Diffusion coefficient of a lattice gas whose particles have two internal states

Each site of an infinite chain is empty (0) or holds one particle, in state X or Y. Strings of adjacent sites change at these rates:
X0 ⇌ 0X: 4 both ways
Y0 ⇌ 0Y: 1 both ways
X ⇌ Y: 1/2 forward, 1/4 back
XX ⇌ YY: 1 forward, 1/4 back
In equilibrium the sites are independent, and 0, X, Y have probabilities 1/2, 1/6, 1/3. Particles are conserved, so there is no gap: if nothing else is conserved, hydrodynamics predicts that a wave of small wave number k relaxes at the rate Dk². Bound the Green–Kubo coefficient D.

Bounds are rounded outwards (lower ones down, upper ones up). Percentages come from the printed bounds, and the one after “at least” is rounded down.

The density is 1/2, and the particle number's variance per site is χ = 1/4. By the Varadhan–Spohn formula, Dχ is the infimum of ΣPc(d + δG)². The sum is over the forward moves, of probability P, rate c and particle displacement d, and δG is the change in any weighted count G of local patterns. G = 0 gives Dχ ≤ (1/12)(4) + (1/6) = 1/2, so D ≤ 2.

Upper bounds. Let N count a pattern, with * for any site. Scaling one count optimally removes b²/A, where b = ΣPc·d·δG and A = ΣPc·δG². For G = N(XY) − N(YX), the flux Pc splits by (d, δG), apart from (0, 0), as (0, −1): 1/36, (0, 1): 1/36, (1, −2): 1/216, (1, −1): 5/108, (1, 0): 19/72, (1, 1): 4/27, (1, 2): 1/27. The distinct gains from a pattern of up to 3 sites that contains no 0, alone or less its mirror image:
G | b | A | D ≤
N(XY) | 1/12 | 59/324 | 1.848
N(XXY) | 1/72 | 32/729 | 1.983
N(XYY) | 1/36 | 50/729 | 1.955
N(XY) − N(YX) | 1/6 | 5/12 | 1.734
N(XXY) − N(YXX) | 1/36 | 97/1296 | 1.959
N(XYY) − N(YYX) | 1/18 | 89/648 | 1.911
Together, N(XY) − N(YX), N(X*Y) − N(Y*X) and N(XYY) − N(YYX) have A = [[270,−117,81], [−117,297,30], [81,30,89]]/648 and b = (1/6, 0, 1/18). The weights −A⁻¹b = (−0.559, −0.239, 0.185) remove b·A⁻¹b, and give D ≤ 1.669.

Lower bounds. Take other reversible rates a, of either sign, on the same moves, such that forward minus backward rates in a window equal h(window less its last site) − h(window less its first). Then ΣPa·δG = 0 for every G, and Cauchy–Schwarz gives Dχ ≥ (ΣPad)²/Σ(Pa²/c).
With each rule padded to 2 sites (an odd extra site goes on the right), take a = 12 for X0→0X, 11 for Y0→0Y, 2 for XX→YX, 1 for XY→YY, −2 for XX→YY, and otherwise 0. Then h = 12[X] + 11[Y], where brackets test a pattern. So Dχ ≥ (17/6)²/(425/18), and D ≥ 34/25.
With each rule padded to 3 sites (an odd extra site goes on the right), take a = 9 for X00→0X0, 9 for X0X→0XX, 9 for X0Y→0XY, 6 for Y00→0Y0, 6 for Y0X→0YX, 6 for Y0Y→0YY, 2 for 0XX→0YX, 2 for 0XY→0YY, −2 for XX0→XY0, −2 for YX0→YY0, and otherwise 0. Then h = 9[X*] − 2[XX] − 2[XY] + 6[Y*] + [YX] + [YY]. So Dχ ≥ (7/4)²/(401/48), and D ≥ 588/401.

Optimizing over all patterns, or all such rates, within a window:
sites | independent choices of a | D ≥ | D ≤ | seconds
2 | 2 | 1.360 | 1.734 | <0.01
3 | 4 | 1.4666 | 1.664 | 0.01
4 | 15 | 1.556 | 1.642 | 0.09
5 | 41 | 1.588 | 1.636 | 1
6 | 128 | 1.610 | – | 1

So 1.610 ≤ D ≤ 1.636, a width of 1.6% of the upper bound. The uncorrelated estimate G = 0 is too high by at least 22%. With the same rates at other densities (a on 5 sites, G on 4):
density | bound from G = 0 | D ≥ | D ≤
1/10 | 2.000 | 1.805 | 1.880
1/4 | 2.000 | 1.674 | 1.759
3/4 | 2.000 | 1.552 | 1.580
9/10 | 2.000 | 1.538 | 1.557